Bottom of the lowest band, from local energies, in a body-centred cubic lattice with space group Im3̄

A particle in the infinite continuum has H = −∇² + V, where

V = −0.2 C₁ − 0.1 C₂
C₁ = cos(x + y) + cos(x − y) + cyclic
C₂ = cos(3x + z) + cos(3x − z) + cyclic

Lengths are in units of a/2π and energies of (2πħ/a)²/2m, for a cube of side a. Reciprocal vectors G = (h, j, l) have integer entries with h + j + l even, and |G|² = h² + j² + l². Bound the least energy E₀, which is measured from V's mean. “+ cyclic” adds the two images, under x → y → z → x, of all the terms before it in its sum.

Bounds are rounded outwards (lower ones down, upper ones up). Percentages come from the printed numbers.

Term by term, V ≥ v = −(0.2×6 + 0.1×6) = −1.8. To improve on E₀ ≥ −1.8, write H = (∇ + ∇S)†·(∇ + ∇S) + ε, with S real and periodic. Here ε = V + ∇²S − |∇S|² is the local energy of exp(−S). The first term is nonnegative and annihilates exp(−S), so min ε ≤ E₀ ≤ max ε (Barta).

Build S from C₁ and C₂. Each symmetrized wave C below has −∇²C = tC, so its coefficient in ∇Cᵢ·∇Cⱼ is that in CᵢCⱼ times (tᵢ + tⱼ − t)/2.

wave | t | size at most
C₁ | 2 | 6
C₂ | 10 | 6
C₃ = cos 2x + cos 2y + cos 2z | 4 | 3
C₄ = cos 2x cos y cos z + cyclic | 6 | 3
C₅ = cos(2x + 2y) + cos(2x − 2y) + cyclic | 8 | 6
C₆ = cos(3x + y) + cos(3x − y) + cyclic | 10 | 6
C₇ = cos 3x cos y cos 2z + cyclic | 14 | 3
C₈ = cos 4x + cos 4y + cos 4z | 16 | 3
C₉ = cos 4x cos y cos z + cyclic | 18 | 3
C₁₀ = cos(4x + 2z) + cos(4x − 2z) + cyclic | 20 | 6
C₁₁ = cos 4x cos 3y cos z + cyclic | 26 | 3
C₁₂ = cos 6x + cos 6y + cos 6z | 36 | 3
C₁₃ = cos(6x + 2z) + cos(6x − 2z) + cyclic | 40 | 6

C₁² = 3 + 2 C₁ + 2 C₃ + 4 C₄ + (1/2) C₅, so |∇C₁|² = 6 + 2 C₁ − 4 C₄ − C₅
C₁C₂ = C₃ + 2 C₄ + (1/2) C₅ + C₆ + 2 C₇ + C₈ + 2 C₉ + (1/2) C₁₀, so ∇C₁·∇C₂ = 4 C₃ + 6 C₄ + C₅ + C₆ − 2 C₇ − 2 C₈ − 6 C₉ − 2 C₁₀
C₂² = 3 + C₃ + 4 C₇ + 4 C₁₁ + C₁₂ + (1/2) C₁₃, so |∇C₂|² = 30 + 8 C₃ + 12 C₇ − 12 C₁₁ − 8 C₁₂ − 5 C₁₃

For S = s₁C₁ + s₂C₂, ε has mean −6 s₁² − 30 s₂², and its terms include C₁ times −0.2 − 2 s₁ − 2 s₁² and C₂ times −0.1 − 10 s₂.

The coefficients −0.1 and −0.01 would make ∇²S cancel V. Tuned for a term-by-term estimate, S = −0.11 C₁ − 0.01 C₂ gives
ε = −0.0756 − 0.0042 C₁ − 0.0096 C₃ + 0.0352 C₄ + 0.0099 C₅ − 0.0022 C₆ + 0.0032 C₇ + 0.0044 C₈ + 0.0132 C₉ + 0.0044 C₁₀ + 0.0012 C₁₁ + 0.0008 C₁₂ + 0.0005 C₁₃.
The waves add up to at most 0.33000 in size, so E₀ ≥ −0.4056.

Tuned for the true minimum, S = −0.11 C₁ − 0.011 C₂ gives
ε = −0.07623 − 0.0042 C₁ + 0.01 C₂ − 0.010648 C₃ + 0.03388 C₄ + 0.00968 C₅ − 0.00242 C₆ + 0.003388 C₇ + 0.00484 C₈ + 0.01452 C₉ + 0.00484 C₁₀ + 0.001452 C₁₁ + 0.000968 C₁₂ + 0.000605 C₁₃.
Subdivision proves −0.1564 ≤ ε ≤ 0.181 everywhere.

Since min ε is concave in S, it can be maximized numerically, and then proved by subdivision. The listed waves join S in order of their terms' sizes in the last ε above. The shortfall is measured from the upper end of −0.0775019 ≤ E₀ ≤ −0.0775018, which Ritz's method and a Schur complement give in 641 fully symmetric functions (the ground state is positive, so it has that symmetry).

waves in S | rounded coefficients of C₁, C₂ | E₀ ≥ | relative shortfall | time
C₁ and C₂ | −0.10, −0.010 | −0.1443 | 86% | 0.2 s
+ C₄, C₅ | −0.11, −0.010 | −0.1175 | 52% | 0.2 s
+ C₃, C₉, C₁₀ | −0.11, −0.010 | −0.0899 | 16% | 0.6 s
+ C₆, C₇, C₈, C₁₁, C₁₂, C₁₃ | −0.11, −0.010 | −0.0812 | 4.8% | 0.7 s
+ 13 more from the previous row's ε | −0.11, −0.010 | −0.07792 | 0.54% | 1.1 s

Second-order perturbation theory gives −0.2²×3/2 − 0.1²×3/10 ≈ −0.06300, which is provably too high, by about 19% of |E₀|.

Scale V by λ, and compare the first row's bound and relative shortfall with those of the Schur complement on the 7 functions of least t, which lowers λV among the rest to a floor proved afresh for each λ. Barta's bounds use the unrounded coefficients.

λ | E₀ at most | floor of λV | rounded coefficients in S | Barta | Schur
1 | −0.0775018 | −1.8 | −0.10, −0.010 | −0.1443 (86%) | −0.0775103 (0.011%)
4 | −1.763 | −7.2 | −0.34, −0.025 | −2.13 (21%) | −1.784 (1.2%)
16 | −16.15 | −28.8 | −0.87, −0.033 | −16.63 (3.0%) | −20.6 (28%)

Barta's bound is the higher only at λ = 16.